Delsarte–Yudin and Cohn–Woo three-point bounds for 51 particles on the sphere S⁴ with the Yukawa repulsion exp(−1.5r)/r

N = 51 classical particles lie on the unit sphere in ℝ⁵, and r is the chord between two. The energy E sums exp(−1.5r)/r over all 1275 pairs, and E₀ is its minimum.

Bounds are rounded outwards (lower ones down, upper ones up). The percentages that pairs and triples leave or close come from the printed bounds.

Write exp(−1.5r)/r as f(t), with t = x·y = 1 − r²/2. The zonal polynomials of S⁴ are P₁ = t, P₂ = (5t² − 1)/4, P₃ = (7t³ − 3t)/4, P₄ = (21t⁴ − 14t² + 1)/8, P₅ = (33t⁵ − 30t³ + 5t)/8, P₆ = (429t⁶ − 495t⁴ + 135t² − 5)/64, P₇ = (715t⁷ − 1001t⁵ + 385t³ − 35t)/64, … By the addition theorem, each structure factor S_k = 1 + (2/51) Σ_pairs P_k(t) is a sum of squares. For h = Σ c_k P_k,
E = 1300.5 c₀ − 25.5 h(1) + Σ_pairs (f − h) + 25.5 Σ_(k≥1) c_k S_k,
so E₀ ≥ 1300.5 c₀ − 25.5 h(1) if h ≤ f and c₁, c₂, … ≥ 0.

Where should h touch f? The uniform moments are ⟨t^j⟩ = 0, 1/5, 0, 3/35, 0, 1/21, 0, … If S₁ to S_m vanished, a particle's 50 partners would have Σ t^j = 51⟨t^j⟩ − 1 = −1, 46/5, −1, 118/35, −1, 10/7, −1, … up to j = m. Rule m, the Gauss or Radau quadrature for these sums, puts w partners at each root t of a polynomial. As f's derivatives are nonnegative, its Hermite interpolant there is an h ≤ f. Each has c_k ≥ 0, and proves E₀ ≥ 25.5 Σ w f. The last column is the rule's own 1 + Σ w P_(m+1)(t), which no real configuration can make negative. All entries are calculated from the unrounded t and w.
m | polynomial | t (w) | f(t) | lower bound | S_(m+1)
1 | 50t + 1 | −0.020 (50) | 0.08218 | 104.7 | −11
2 | (t + 1)(245t − 41) | −1 (8.02), 0.167 (41.98) | 0.02489, 0.1118 | 124.8 | −12
3 | 225t² + 20t − 41 | −0.474 (23.58), 0.385 (26.42) | 0.04435, 0.1707 | 141.70 | −4.2
4 | (t + 1)(287t² − 42t − 41) | −1 (2.2), −0.312 (26.89), 0.458 (20.91) | 0.02489, 0.05437, 0.2016 | 146.16 | −3.5
5 | 217t³ + 70t² − 73t − 10 | −0.706 (8.97), −0.128 (24.49), 0.511 (16.54) | 0.03388, 0.07001, 0.2296 | 148.330 | −0.12
6 | (t + 1)(441t³ + 133t² − 147t − 19) | −1 (0.11), −0.693 (9.19), −0.121 (24.27), 0.513 (16.43) | 0.02489, 0.03439, 0.07064, 0.2303 | 148.363 | 3.7
At m = 7, 21t⁴ + 420t³ + 126t² − 140t − 19 has a root outside (−1, 1). Rule 6 has S₈ = 2.6, S₉ = −1.5, S₁₀ = 0.58, S₁₁ = 1.4, S₁₂ = 1.1. Imposing S_k ≥ 0 up to k = 22 gives 148.507.

For an explicit h of degree 6, round the nodes to −1, −0.7, −0.7, −0.1, −0.1, 0.5, 0.5 (doubled where h is tangent). Calculated unrounded and shown to 6 decimals, f's divided differences are
order 0: 0.024894, 0.034124, 0.034124, 0.072869, 0.072869, 0.22313, 0.22313
order 1: 0.030769, 0.037796, 0.064575, 0.106815, 0.250435, 0.557825
order 2: 0.023425, 0.044632, 0.0704, 0.239366, 0.512318
order 3: 0.023563, 0.042946, 0.140805, 0.454919
order 4: 0.021537, 0.081549, 0.261761
order 5: 0.040008, 0.150177
order 6: 0.073445
h = 0.024894 + 0.030769(t + 1) + 0.023425(t + 1)(t + 0.7) + 0.023563(t + 1)(t + 0.7)² + 0.021537(t + 1)(t + 0.7)²(t + 0.1) + 0.040008(t + 1)(t + 0.7)²(t + 0.1)² + 0.073445(t + 1)(t + 0.7)²(t + 0.1)²(t − 0.5)
= 0.084677 + 0.130493t + 0.137367t² + 0.150738t³ + 0.20488t⁴ + 0.194244t⁵ + 0.073445t⁶
= 0.133209 + 0.241344 P₁ + 0.24587 P₂ + 0.187042 P₃ + 0.110333 P₄ + 0.047089 P₅ + 0.010957 P₆.
Here f − h = (t + 1)(t + 0.7)²(t + 0.1)²(t − 0.5)² f⁽⁷⁾(ξ)/5040 ≥ 0, h(1) = 0.975844 and E₀ ≥ 148.35.

Could real particles follow rule 6? Call its shells A, B, C, D. The polynomials ℓ_a = Σ ℓ_ak P_k that are 1 on shell a and 0 on the others are −0.0422 − 0.2333 P₁ − 0.5911 P₂ − 1.4 P₃, 0.2814 − 0.1178 P₁ + 2.3011 P₂ + 2.7003 P₃, 0.3742 − 0.7967 P₁ − 2.9655 P₂ − 1.7947 P₃, 0.3866 + 1.1478 P₁ + 1.2556 P₂ + 0.4943 P₃. Sums of their products would be uniform averages, so a pair in shell c, at t, would carry 51 Σ ℓ_ak ℓ_bk P_k(t)/n_k − ℓ_a(1)δ_bc − ℓ_b(1)δ_ac triangles with the other sides a and b, where n_k = 1, 5, 14, 30 counts harmonics. The table uses the unrounded t and ℓ, and takes each triangle on one of its sides.
ab on c | Gram determinant | count
AA on A | −4 | 2.01
AB on A | −2.866 | −4.58
AC on A | −1.257 | 4.595
AD on A | −0.238 | −2.912
BB on A | −1.921 | 10.791
BC on A | −0.663 | −12.206
BD on A | −0.033 | 15.184
CC on A | −0.059 | 27.228
CD on A | −0.153 | 4.649
DD on A | −1.051 | −0.489
BB on B | −1.106 | −0.409
BC on B | −0.091 | 1.701
BD on B | 0.269 | 6.764
CC on B | 0.47 | 13.531
CD on B | 0.329 | 9.185
DD on B | −0.37 | 0.296
CC on C | 0.952 | 9.782
CD on C | 0.723 | 8.234
DD on C | 0.396 | 4.699
DD on D | 0.481 | 8.331
The count is negative for AB on A, AD on A, BC on A, DD on A and BB on B. The count is positive, although a negative determinant forbids the triangle, for AA on A, AC on A, BB on A, BD on A, CC on A, CD on A, BC on B and DD on B.

For three distinct particles x, y, z let u = x·y, v = x·z, p = y·z − uv and q = (1 − u²)(1 − v²). The zonal polynomials of the azimuths about x become Q₀ = 1, Q₁ = p, Q₂ = (4p² − q)/3, Q₃ = 2p³ − pq, Q₄ = (16p⁴ − 12p²q + q²)/5, Q₅ = (16p⁵ − 16p³q + 3pq²)/3, … Averaged over triples, M_k[i, j] = 49⟨u^i v^j Q_k⟩ + ⟨u^(i+j) (1 − u²)^k⟩ is positive semidefinite, by the same addition theorem, and the Gram determinant requires q ≥ p². A semidefinite program adds this up to total degree D, and interval arithmetic verifies its bound.
D | moments | nearest shells t (w) with w > 0.06, uncertified | lower bound | seconds
12 | 101 | −0.75 (6.3), −0.43 (6.3), −0.25 (2.9), −0.05 (18.7), 0.52 (15.7) | 148.520 | 2.1
14 | 146 | …, −0.29 (7.6), −0.05 (16.7), 0.2 (0.7), 0.52 (15.4), 0.61 (0.1) | 148.557 | 3.8
16 | 203 | …, −0.4 (6.3), −0.14 (14.5), 0.06 (6.9), 0.26 (0.6), 0.52 (15.1) | 148.603 | 13

The best of 1000 numerical descents has, numerically, 36 kinds of site, with t from −0.969 to 0.625. Its verified energy gives 148.603 ≤ E₀ ≤ 148.982. Random positions average 187.28, so the correlation energy (the amount that the upper bound saves) is 38.30. Pairs alone leave 1.2% of the correlation energy. Triples close 2.7% of that at D = 12, 10.5% at D = 14 and 20.2% at D = 16, leaving 0.99%.

At D = 16 the gain over pairs (uncertified) falls to 94% without M₀, 33% without M₁, 50% without M₂, 45% without M₃, 70% without M₄ and 66% without M₅. It stays above 95% without q ≥ p². These tests don't cover the other constraints. S₁ to S₁₀ are 0, 0, 0, 0.0021, 0, 0.43, 3.3, 1.7, 0.099, 0.45 in the relaxed optimum (where 0 means under 10⁻⁴) and 7.0×10⁻⁷, 0.00095, 0.0026, 0.016, 0.029, 0.77, 2.8, 1.5, 0.30, 0.64 in the trial. On the trial, the certificate's slack comes from penalized triangles (33%), M₅ (21%), M₂ (14%), M₄ (13%), M₃ (9%), M₁ (7%) and smaller terms (3%). No pair's slack can exceed the gap, so interval bounds on it show that a ground state has every r ≥ 0.32.